⁹⁰Ru in the p1/2–g9/2 shell model with pairing and quadrupole forces

⁹⁰Ru is modelled as six protons and eight neutrons outside an inert ⁷⁶Sr core, in the finite basis of the orbits 1p1/2 and 0g9/2 at ε = 0 and 0.9 MeV. They interact only through isovector pairing of time-reversed states, with G = 0.25 MeV (so that a J = 0 pair in one orbit gains (j + ½)G), and the force −0.05 MeV·(r₁r₂/b²)² P₂(cos θ₁₂) between distinct nucleons, for oscillator orbitals of length b. Bound the ground-state energy E, the lowest of 27,234 levels.

Bounds are rounded outwards (lower ones down, upper ones up). Gaps come from the printed numbers.

Diagonal elements of the interaction V, in MeV:
p1/2–p1/2, J = 0, 1: −0.25, 0
p1/2–g9/2, J = 4, 5: 0, 0 (T = 0) and 0, 0 (T = 1)
g9/2–g9/2, J = 0…9: −1.62, −0.32, −0.24, −0.13, −0.01, 0.11, 0.18, 0.18, 0.07, −0.20
Between J = 0 pairs in p1/2, g9/2, V ≈ [−0.25, −0.56; −0.56, −1.62].

Average over all determinants of protons (p1/2)² (g9/2)⁴, neutrons (p1/2)² (g9/2)⁶. Pair counts times means of the unrounded V, isospin 0 then 1, are 3·0 + 3·(−0.250) for p1/2–p1/2 and 13.2·(−0.033) + 31.8·0.013 for g9/2–g9/2, with a mean of 0 for the other 40 pairs. With Σε = 9, this centroid gives E ≤ 8.23.

H is the sum over 91 pairs of V + (ε₁ + ε₂)/13, whose lowest eigenvalues, with their (J, T), are at least −1.695 (0⁺, 1), −0.184 (1⁺, 0), −0.101 (2⁺, 1) and −0.062 (9⁺, 0). So E ≥ 91·(−1.695) ≥ −154.25. By Yang's bound one pair state holds at most 14·12/(2·24) = 7/2 pairs, so filling the multiplets gives E ≥ (21/2)·(−1.695) + (21/2)·(−0.184) + (105/2)·(−0.101) + (35/2)·(−0.062) ≥ −26.12.

Minimizing ⟨H⟩ over two-body density matrices that obey necessary conditions gives a lower bound. Coupled to good angular momentum, the matrix has 18 entries, with ⟨T²⟩ ≥ 2. D, Q and G require ⟨O†O⟩ ≥ 0 for O = aa, a†a† and a†a, and T1 and T2 require ⟨O†O + OO†⟩ ≥ 0 for a†a†a† and a†a†a, in blocks labelled by the rank, parity and isospin of O. Where a row's optimum clearly violates a block not yet imposed, one is named. The last row gives up isospin averaging, to fix exactly Z = 6 valence protons.
conditions | blocks, largest size | E ≥ | gap | violated eigenvalue | time
D | 14, 2 | −154.203 | 2629% | G(1⁺, 0): −7.3 | 9 ms
DQ | 28, 2 | −72.228 | 1252% | G(1⁺, 0): −3.7 | 20 ms
DG | 38, 2 | −0.694 | 50% | Q(1⁺, 0): −0.093 | 20 ms
DQG | 52, 2 | −0.612 | 49% | T2(5/2⁺, 1/2): −0.41 | 30 ms
+T1 | 93, 5 | 0.854 | 24% | T2(5/2⁺, 1/2): −0.12 | 60 ms
+T2 | 140, 16 | 2.069 | 3.5% | – | 0.1 s
+sharp Z | 156, 32 | 2.188 | 1.5% | – | 0.3 s
From above, Hartree–Fock (0.1 s) gives 5.317 and diagonalization in the better parity sector (13,596 states, 1 s) gives 2.278. So 2.188 ≤ E ≤ 2.278 MeV, with the lower bound from the +sharp Z row, whose own certificate isn't printed. Gaps to that upper bound are shares of 5.952 MeV, the trial state's gain below the centroid.

In the trial state, the DQG certificate's squares make up its gap of 2.890 MeV (G 91%, Q 9%). Of its 24 G blocks, these matter most. Listed, from unrounded values, are the lowest eigenvalue at the DQ optimum, the MeV lost if the block is dropped, its squares' value in the trial state, and the main transitions in its leading square.
block | eigenvalue | loss | value | transitions
(7⁺, 0) | −3.66 | 1.1 | 0.08 | 100% g9/2→g9/2
(3⁺, 0) | −3.66 | 0.99 | 0.05 | 100% g9/2→g9/2
(5⁺, 0) | −3.66 | 0.69 | 0.09 | 100% g9/2→g9/2
(1⁺, 0) | −3.66 | 0.59 | 0 | 100% g9/2→g9/2
(5⁻, 0) | −2.49 | 0.32 | 0.01 | 92% g9/2→p1/2, 8% p1/2→g9/2
(4⁻, 0) | −2.49 | 0.30 | 0.01 | 92% g9/2→p1/2, 8% p1/2→g9/2
(1⁺, 1) | −0.91 | 0.19 | 0.22 | 100% g9/2→g9/2
(9⁺, 0) | −3.66 | 0.14 | 0.08 | 100% g9/2→g9/2

The orbits' occupations (uncertified), and the number of pairs in the fullest J = 0 isotriplet, with I the total spin:
optimum | p1/2 | g9/2 | pairs | ⟨I²⟩
DQ | 3.14 | 10.86 | 45.39 | −1814.5
DQG | 3.76 | 10.24 | 4.11 | 0.0
+T1 | 3.50 | 10.50 | 4.23 | 0.0
+T2 | 3.68 | 10.32 | 3.90 | 1.7
Hartree–Fock | 4.00 | 10.00 | 3.00 | 37.0
diagonalization | 3.75 | 10.25 | 3.96 | 0

The lowest level of each of these spins, with the same H, has these two lower bounds and upper bound:
I | DQG | +T2, proton number fixed exactly | E ≤
0 | −0.62 | 2.18 | 2.28
2 | −0.58 | 2.24 | 3.39
4 | −0.50 | 2.38 | 4.09
6 | −0.37 | 2.60 | 4.08
8 | −0.15 | 2.91 | 4.12
10 | 0.22 | 3.32 | 5.02
These figures can't order I = 2 against I = 0. Above the I = 0 level, I = 6 lies at 0.32 to 1.90, I = 4 lies at 0.10 to 1.91 and I = 8 lies at 0.63 to 1.94 MeV, and I = 10 lies above it too.